Lower bounds from smaller clusters, for a biexciton with hole masses 3 and 2 and electron masses 1.5 and 1 in a plane

Four point charges move in a continuous plane, with H = Σ pᵢ²/2mᵢ + Σᵢ<ⱼ qᵢqⱼ/rᵢⱼ and ħ = 1. Particles 1 to 4 have charges +1, +1, −1, −1 and masses 3, 2, 1.5, 1. E is the bottom of the spectrum, at zero total momentum. Labels such as 13 name groups of particles. Bound E by splitting H.

Bounds are rounded outwards (lower ones down, upper ones up), with each ν in the sums over pairs rounded down. Gaps, and percentages of them, come from the printed numbers.

If H is split into pieces, E is at least the sum of their ground energies. An attraction −g/r with kinetic energy νk²/2, where the momentum k is conjugate to the separation, has the ground energy −2g²/ν. An isolated pair has ν = 1/mᵢ + 1/mⱼ:
attracting pairs | g | ν | energy alone
13 | 1 | 1 | −2
14 | 1 | 4/3 | −1.5
23 | 1 | 7/6 | −12/7
24 | 1 | 1.5 | −4/3

Drop the repulsions (12, 34) and divide each particle's kinetic energy equally among its attractions. Rounded down, the pairs get ν₁₃ = 0.5; ν₁₄ = 2/3; ν₂₃ = 7/12; ν₂₄ = 0.75, so E ≥ −2[1/0.5 + 1/(2/3) + 1/(7/12) + 1/0.75] ≥ −13.096. Better, particle 1 gives 0.68 to 13 and 0.32 to 14; 2 gives 0.71 to 23 and 0.29 to 24; 3 gives 0.6 to 13 and 0.4 to 23; 4 gives 0.52 to 14 and 0.48 to 24. Then ν₁₃ = ν₁₄ = 0.6266; ν₂₃ = 0.6216; ν₂₄ = 0.625, and E ≥ −2[2 × 1/0.6266 + 1/0.6216 + 1/0.625] ≥ −12.802.

At zero total momentum p₁ can be eliminated, and any combination Σcₙpₙ with cⱼ − cᵢ = 1 (and c₁ = 0) is conjugate to the separation of i and j. A semidefinite program picks
k₁₃ = 0.512p₂ + p₃ + 0.318p₄, ν₁₃ = 0.788
k₁₄ = 0.384p₂ + 0.231p₃ + p₄, ν₁₄ = 0.925
k₂₃ = −0.588p₂ + 0.412p₃ − 0.178p₄, ν₂₃ = 0.858
k₂₄ = −0.445p₂ − 0.127p₃ + 0.555p₄, ν₂₄ = 0.974
To three decimals, Σνk² is 0.832p₂² + 0.999p₃² + 1.332p₄² + 0.665p₂·p₃ + 0.665p₂·p₄ + 0.665p₃·p₄, and twice the kinetic energy is 0.833p₂² + p₃² + 1.333p₄² + 0.667p₂·p₃ + 0.667p₂·p₄ + 0.667p₃·p₄. Unrounded, the latter minus the former is positive semidefinite. So E ≥ −2[1/0.788 + 1/0.925 + 1/0.858 + 1/0.974] ≥ −9.085.

A triple can also keep part of a repulsion. Each takes a positive part of the kinetic form, which fixes its three ν (rounded here, with their shares of the isolated values; the rest of each is spent in triples that lack that pair). Its energy is at least inf (hφ)/φ for its Hamiltonian h and any φ > 0 (Barta). Here log φ is a polynomial of 255 terms in compactified distances, and Bernstein expansions verify the infimum. With optimized shares:
134: potential −0.42/r₁₃ − 0.58/r₁₄ + 0.58/r₃₄, with ν₁₃ = 0.3769 (38%), ν₁₄ = 0.6277 (47%), ν₃₄ = 0.2011 (12%). Its pair 14 alone would have −1.072, and the triple is above −1.0931.
234: potential −0.32/r₂₃ − 0.49/r₂₄ + 0.42/r₃₄, with ν₂₃ = 0.3457 (30%), ν₂₄ = 0.6113 (41%), ν₃₄ = 0.1401 (8.4%). Its pair 24 alone would have −0.7855, and the triple is above −0.8284, by a smaller φ of 107 terms.
123: potential −0.58/r₁₃ − 0.68/r₂₃ + 0.64/r₁₂, with ν₁₃ = 0.5952 (60%), ν₂₃ = 0.7664 (66%), ν₁₂ = 0.1315 (16%). Its pair 23 alone would have −1.207, and the triple is above −1.4433, by a smaller φ of 107 terms.
124: potential −0.42/r₁₄ − 0.51/r₂₄ + 0.36/r₁₂, with ν₁₄ = 0.6021 (45%), ν₂₄ = 0.7515 (50%), ν₁₂ = 0.0691 (8.3%). Its pair 24 alone would have −0.6922, and the triple is above −1.0032, by a smaller φ of 71 terms.
So E ≥ −1.0931 − 0.8284 − 1.4433 − 1.0032 ≥ −4.368.

From above, 200 correlated Gaussians give E ≤ −3.615, in ball arithmetic. Relative to that energy:
pieces | E ≥ | gap | seconds
pairs, equal shares | −13.096 | 262% | –
pairs, tuned shares | −12.802 | 254% | –
pairs, mixed momenta | −9.085 | 151% | 0.04
triples | −4.368 | 21% | 330
Thus −4.368 ≤ E ≤ −3.615, from the row for triples. Triples close 86% of the gap that pairs leave.

The rest is uncertified. The triples' own trial energies add up to −4.199, so up to about 22% of their gap comes from bounding them, and the rest from the splitting. With the repulsions dropped, the best triples would give about −8.66. In the Gaussian state the repulsion is 1.44 (12) and 1.40 (34), or 52% of the pairs' gap of 5.470. Each triple's mean in that state exceeds its bound. The last column is the loss, relative to |E|, of the best splitting without that triple and its copies.
triple | mean | excess, over all copies | loss without it
134 | −0.8933 | 0.1998 | 11%
234 | −0.6406 | 0.1878 | 7.5%
123 | −1.2809 | 0.1624 | 19%
124 | −0.8003 | 0.2029 | 8.2%

The relaxations' optimal ⟨1/r⟩, beside the Gaussian state's:
pairs | coupling | pairs' optimum | triples' optimum | Gaussians
12 | +1 | dropped | 1.3 | 1.44
13 | −1 | 5.08 | 3.1 | 3.13
14 | −1 | 4.32 | 2.5 | 2.23
23 | −1 | 4.66 | 2.7 | 2.47
24 | −1 | 4.11 | 2.4 | 2.23
34 | +1 | dropped | 1.1 | 1.40